A two-electron InN quantum dot in a magnetic field

Two electrons move in a continuous plane with ħω₀ = 5 meV of parabolic confinement and a perpendicular field of 5 T. InN is modelled by one band with m* = 0.07, dielectric constant 15 and |g*| = 1.7, taking 1 hartree = 27211.4 meV and μ_B = 0.057884 meV/T as exact. Is the ground state a singlet or a triplet?

Bounds on ε, on energies and on the fields at which levels change order are rounded outwards (lower ones down, upper ones up). Percentages come from the printed bounds.

In meV, ½ħω_c = 0.057884 × 5/0.07 = 4.13457, ħω = √(5² + 4.13457²) = 6.48804, and the effective hartree is 27211.4 × 0.07/15² = 8.46577. So the relative motion is p² + r²/4 + λ/r with λ = √(8.46577/6.48804) = 1.14229. If λ/r raises its lowest level of angular momentum m by ε, the energy is 6.48804(2 + m + ε) − 4.13457m, less 1.7 × 0.057884 × 5 = 0.49201 for the triplets of odd m. Only m ≥ 0 can win.

In the free state, Bazley gives ε ≥ min(λ/⟨r⟩, 2), and first order ε ≤ λ⟨r⟩/(2m + 1). The tangent 1/r ≥ 3/2a − r²/2a³ leaves an oscillator.
m | ⟨r⟩ | Bazley | a | tangent | first order
0 | √(π/2) | 0.911 | 1.7 | 1.0079 + 1(√0.5350 − 1), so 0.739 | 1.432
1 | (3/2)√(π/2) | 0.607 | 2.1 | 0.8159 + 2(√0.7533 − 1), so 0.551 | 0.716
2 | (15/8)√(π/2) | 0.486 | 2.5 | 0.6854 + 3(√0.8538 − 1), so 0.457 | 0.537

Now let f be that state times n powers of r. Rayleigh–Ritz gives upper bounds, and the inner projection λ/r ≥ λ|g⟩⟨g|r|g⟩⁻¹⟨g|, on the functions g = (free Hamiltonian − energy)f, gives lower ones.
m | at λ = 0 | simple bounds | n = 8
0 | 12.976 | [18.886, 22.267] | [20.20357, 20.20358]
1 | 14.838 | [18.775, 19.483] | [19.22942, 19.22943]
2 | 17.683 | [20.836, 21.168] | [21.07617, 21.07618]
The tangent at a = 2.9 puts m = 3 above 22.132 even with the Zeeman term, and rises by about 2.0 for each further m. So the ground state is the m = 1 triplet, with the m = 0 singlet 0.97414 to 0.97416 meV higher. Of the listed m, the simple bounds would leave m = 0 and 1 open.

The first five m have these energies at other fields, where a higher m may lie lower.
B (T) | ħω | λ | m = 0 | m = 1 | m = 2 | m = 3 | m = 4
0 | √(25 + 0²) = 5.000 | 1.301 | [16.179, 16.180] | [18.827, 18.828] | [22.968, 22.969] | [27.502, 27.503] | [32.202, 32.203]
1.25 | √(25 + 1.034²) = 5.106 | 1.288 | [16.469, 16.470] | [18.030, 18.031] | [21.356, 21.357] | [24.834, 24.835] | [28.725, 28.726]
2.5 | √(25 + 2.0673²) = 5.4105 | 1.251 | [17.302, 17.303] | [17.909, 17.910] | [20.598, 20.599] | [23.210, 23.211] | [26.486, 26.487]
7.5 | √(25 + 6.202²) = 7.966 | 1.031 | [24.099, 24.100] | [21.850, 21.851] | [23.230, 23.231] | [23.659, 23.660] | [25.777, 25.778]
10 | √(25 + 8.269²) = 9.663 | 0.9360 | [28.478, 28.479] | [25.147, 25.148] | [26.274, 26.275] | [26.021, 26.022] | [27.975, 27.976]
15 | √(25 + 12.404²) = 13.374 | 0.7956 | [37.807, 37.808] | [32.649, 32.650] | [33.596, 33.597] | [32.302, 32.303] | [34.245, 34.246]

These selected pairs of levels provably change order:
m | n | between (T) | width/upper end | time
0 and 1 | 2 | 3.380 and 3.402 | 0.65% | 0.32 s
0 and 1 | 3 | 3.38913 and 3.38974 | 0.018% | 0.25 s
0 and 1 | 4 | 3.38934 and 3.38938 | 0.0012% | 0.27 s
0 and 1 | 6 | 3.38935 and 3.38936 | 0.00030% | 0.27 s
1 and 3 | 8 | 13.31239 and 13.31240 | 7.5×10⁻⁵% | 0.37 s